Hyperradial lower bounds for the N–N–N trimer, with and without a three-body force

Three point particles, N–N–N (N is a nucleon with a spin-averaged force), are at rest in the continuum with no orbital angular momentum, symmetric in their positions. They have ħ²/2m = 20.735, and the model potential
v(r) = −118 exp(−1.4r).
A three-body term W exp(−ρ²) depends on the hyperradius, ρ² = Σ|rᵢ − R|², where R is the centre of mass. Energies are in MeV and lengths in fm. Bound the ground-state energy E for W = −30, 0 and 6.

Bounds are rounded outwards (lower ones down, upper ones up), with Hall–Post levels rounded down and the K = 0 averages up. Gaps come from the printed numbers.

Pairs. With its coefficients rounded (the levels use them unrounded), an exact identity for the kinetic energy reads 27.65 (p₁₂² + p₁₃² + p₂₃²), with p₁₂ = (p₁ − p₂)/2 and likewise (Hall–Post). The pairs' lowest levels then give E ≥ 3 × (−1.825) = −5.475 for W ≥ 0, and a negative W can be added at its full depth.

The hyperradial bound. At fixed ρ, let U(ρ) be the lowest level of 20.735(ℒ² + 15/4)/ρ² + Σv, where the hyperangular Laplacian ℒ² is K(K + 4) on harmonics of degree K. Replacing that operator by U can only lower H, so E is above the lowest level of −20.735 d²/dρ² + U plus the three-body term. Truncating the harmonics would overestimate U. Instead, the harmonics left out lend their excess kinetic energy to the pairs, a share γ to each. With P the projector on those kept, v becomes the Schur complement [P(v + γ)⁻¹P]⁻¹ − γ, which underestimates U. Any fixed K fails far out. There one cuts a cap around each pair's collisions, with Neumann edges, and solves that pair alone, which holds for all larger ρ too. Below, the average over shapes is an uncertified overestimate of U, and the rest are lower bounds; a dash leaves it to the caps.
ρ | K = 0 average | K ≤ 6 | K ≤ 16 | K ≤ 36 | K ≤ 96 | caps
0.6 | 53.41 | 53.35 | 53.35 | 53.35 | 53.35 | −220.4
0.8 | −5.62 | −5.73 | −5.72 | −5.72 | −5.72 | −180.7
1.2 | −25.37 | −25.67 | −25.64 | −25.64 | −25.64 | −124.9
1.6 | −20.63 | −21.26 | −21.14 | −21.14 | −21.14 | −87.95
2 | −14.32 | – | −15.08 | −15.08 | −15.08 | −63.26
2.7 | −6.90 | – | −8.02 | −8.01 | −8.01 | −35.80
4 | −1.58 | – | −2.99 | −2.94 | −2.94 | −14.06
6 | 0.11 | – | – | −1.05 | −1.05 | −4.67
10 | 0.33 | – | – | – | −0.33 | −1.34
18 | 0.17 | – | – | – | −0.10 | −0.39
50 | 0.03 | – | – | – | – | −0.05
The well's bottom is at least −25.76, near ρ = 1.2. Concavity in v carries the bounds between grid points, and the radial problem uses a fine step function below them, or below the 15/4 term plus Σ min v where that is higher.

Lower bounds on E, each with its gap to the best upper bound (under Results), relative to that bound's size. Except for Hall–Post, a time covers only that row's new bounds on U, without the radial problem:
method | W = −30 | W = 0 | W = 6 | time
Hall–Post | −35.475 (558%) | −5.475 (41%) | −5.475 (50%) | 0.01 s
caps and min v | −107 (1886%) | −97.6 (2416%) | −95.9 (2532%) | 6.6 s
K ≤ 6 | −31.4 (483%) | −30.6 (689%) | −30.5 (737%) | 2.3 s
K ≤ 16 | −6.81 (26%) | −5.98 (54%) | −5.87 (61%) | 3.1 s
K ≤ 36 | −5.457 (1.3%) | −3.948 (1.8%) | −3.713 (1.9%) | 4.7 s
K ≤ 96 | −5.455 (1.2%) | −3.942 (1.6%) | −3.705 (1.7%) | 16 s
At W = 0 the hyperradial bound passes Hall–Post at K ≤ 36.

Temple's bound is not used, as ⟨H²⟩ was not available in closed form. Upper bounds ⟨H⟩ come from sums of correlated Gaussians, each timed from an already tuned start:
W | Gaussians | ⟨H⟩ | time
−30 | 16 | −5.389 | 1.0 s
−30 | 48 | −5.389 | 7.1 s
0 | 16 | −3.879 | 0.9 s
0 | 48 | −3.879 | 7.3 s
6 | 16 | −3.643 | 1.3 s
6 | 48 | −3.643 | 9.2 s

Results. The deepest pair is in [−0.0002091, −0.0002090]. For W = −30, −5.455 ≤ E ≤ −5.389 (the trial state's rms ρ is 2.90); a function of ρ alone reaches −4.58. For W = 0, −3.942 ≤ E ≤ −3.879 (the trial state's rms ρ is 3.34); a function of ρ alone reaches −2.98. For W = 6, −3.705 ≤ E ≤ −3.643 (the trial state's rms ρ is 3.43); a function of ρ alone reaches −2.73.